Density-matrix conditions for a 12-site piece of the triangular lattice in the extended Hubbard model

The sites, with one orbital each, lie on a triangular grid:

     1
   2   3
 4       5   6   7
   8   9      10  11
    12

The 16 nearest-neighbour bonds are 1–2–3, 5–6–7, 8–9, 10–11, 1–3, 2–4, 3–5, 4–8, 5–9, 6–10, 7–10, 7–11, 8–12 and 9–12. The Hamiltonian is H = −t Σ hᵢⱼ + U Σ nᵢ↑nᵢ↓ + V Σ (nᵢ − 1)(nⱼ − 1), where hᵢⱼ = Σσ (c†ᵢσ cⱼσ + h.c.) hops along a bond. Here t = 1, U = 4 and V = 2 on the bonds, so energies are in units of t.

We bound E₀, the lowest energy of this finite lattice model with eight electrons and any spin, by minimizing ⟨H⟩ under conditions that every two-electron density matrix obeys. The dual solutions are verified in interval arithmetic.

Bounds are rounded outwards (lower ones down, upper ones up). Gaps, gains and their percentages come from the printed numbers.

The one-electron levels are −2.760, −2.466, −2, −1.154, −0.282, 0.342, 1 (three times), 1.379, 1.744 and 2.198, so eight free electrons close a shell below a gap of 0.872. The best determinant found gives E₀ ≤ −13.0243 and a Lanczos vector of spin 0 over 245,025 determinants gives E₀ ≤ −13.7623, a correlation energy of 0.7380.

Averaged over spin rotations and the four permutations of the sites that preserve H, the one- and two-electron density matrices have 2169 distinct entries, which fix ⟨H⟩ and are tied by ⟨Σnᵢ⟩ = 8 and ⟨c†c(Σnᵢ − 8)⟩ = 0. Condition D asks for ⟨A†A⟩ ≥ 0 for every combination A of products cc, which gives blocks of 78 singlet and 66 triplet pairs. Alone, it lets all 28 electron pairs take the ground state of two electrons with the one-body terms divided by 7, after the products of charges are expanded. That energy is at least −2.3500 for a singlet and −2.3489 for a triplet, so E₀ ≥ 32 + 28×(−2.3500) = −33.8000. This puts 4.68 electrons in one orbital.

Q does the same for c†c†, and G for c†c less a constant, with 144 charge and 144 spin operators. T1 and T2 ask for ⟨A†A + AA†⟩ ≥ 0 with A made of ccc or of c†cc, in which three-electron terms cancel. Here their terms lie on at most two sites or on one of the 20 connected triples. Symmetry splits the blocks further.

conditions | largest block | seconds | E₀ ≥ | gap/correlation energy
DQ | 43 | 5.1 | −18.919 | 699%
DG | 74 | 7.6 | −13.998 | 32%
DQG | 74 | 10 | −13.9854 | 30%
DQG + T1 | 86 | 13 | −13.9709 | 28%
DQG + T2 terms within a bond | 74 | 11 | −13.9845 | 30%
DQG + T2 terms on any two sites | 206 | 15 | −13.9629 | 27%
DQG + T1 + T2 | 266 | 25 | −13.9011 | 19%

The optima found violate the missing conditions by these lowest eigenvalues, for A with a unit vector of coefficients over distinct products of spin orbitals.

optimum | Q (singlet, triplet) | G (charge, spin) | T1 (spin ½, 3/2) | T2 (spin ½, 3/2)
D | −2.9, −2.9 | −11, −14 | −2.9, −1.1 | −6.9, −6.8
DQ | imposed | −1.6, −0.58 | −0.47, −0.46 | −1.4, −0.21
DG | −0.040, ≥ 0 | imposed | −0.019, −0.0057 | −0.015, −0.0063
DQG | imposed | imposed | −0.0048, −0.0056 | −0.0084, −0.0075
DQG + T1 | imposed | imposed | imposed | −0.0065, −0.0059

A most violated T2 operator at the DQG optimum has 5%, 72% and 23% of its weight on one, two and three sites. Of the 0.0843 that T1 and T2 gain together, T1 alone brings 17% and T2 within bonds 1%. Taking one block out of DQG lowers its unrounded bound by 4.876 for G's charge block, 0.191 for G's spin block, 0.112 for D's singlets, 0.094 for D's triplets and 0.012 for Q's singlets, and by under 0.001 for Q's triplets. Some of the uncertified optimal moments compare with the symmetry-averaged trial state's as follows.

moment | DQ | DQG | all five | trial state
⟨n₁⟩ | 0.276 | 0.466 | 0.467 | 0.467
⟨n₂⟩ | 0.824 | 0.985 | 0.987 | 1.012
⟨n₃⟩ | 0.807 | 0.624 | 0.618 | 0.590
⟨n₄⟩ | 0.373 | 0.389 | 0.388 | 0.358
⟨n₅⟩ | 0.848 | 0.983 | 0.997 | 1.050
⟨n₁↑n₁↓⟩ | 0.003 | 0.024 | 0.026 | 0.029
⟨n₂↑n₂↓⟩ | 0.034 | 0.206 | 0.210 | 0.226
⟨n₃↑n₃↓⟩ | 0.023 | 0.074 | 0.076 | 0.072
⟨n₄↑n₄↓⟩ | 0.002 | 0.012 | 0.015 | 0.015
⟨n₅↑n₅↓⟩ | 0.008 | 0.234 | 0.242 | 0.270
⟨h₁₂⟩ | 0.574 | 1.239 | 1.246 | 1.286
⟨h₁₃⟩ | 0.656 | 0.897 | 0.900 | 0.879
⟨h₂₃⟩ | 0.386 | 1.054 | 1.063 | 1.073
⟨h₂₄⟩ | 0.665 | 0.799 | 0.798 | 0.786
⟨h₃₅⟩ | 0.359 | 0.862 | 0.872 | 0.881
⟨S₁·S₂⟩ | −0.035 | −0.197 | −0.197 | −0.202
⟨S₁·S₃⟩ | −0.031 | −0.094 | −0.092 | −0.083
⟨S₂·S₃⟩ | −0.069 | −0.145 | −0.142 | −0.137
⟨S₂·S₄⟩ | −0.019 | −0.076 | −0.071 | −0.065
natural occupation 3 | 1.056 | 1.925 | 1.924 | 1.940
natural occupation 4 | 1.043 | 1.793 | 1.819 | 1.884
natural occupation 5 | 0.982 | 0.130 | 0.122 | 0.082
natural occupation 6 | 0.945 | 0.076 | 0.067 | 0.050

As the electron number N varies, the first three rungs give these lower bounds.

N | best determinant | trial spin | E₀ ≤ | DQ | DG | DQG | last gap/correlation energy
4 | 1.967 | 0 | 1.661 | 1.028 | 1.363 | 1.542 | 39%
5 | −3.380 | 1/2 | −3.853 | −4.825 | −4.186 | −4.009 | 33%
6 | −8.042 | 0 | −8.626 | −10.189 | −8.724 | −8.702 | 13%
7 | −11.189 | 1/2 | −11.740 | −14.812 | −11.939 | −11.929 | 34%
8 | −13.0243 | 0 | −13.7623 | −18.919 | −13.998 | −13.9854 | 30%
9 | −13.308 | 1/2 | −14.228 | −22.479 | −14.682 | −14.677 | 49%
10 | −12.876 | 0 | −14.008 | −25.802 | −14.515 | −14.506 | 44%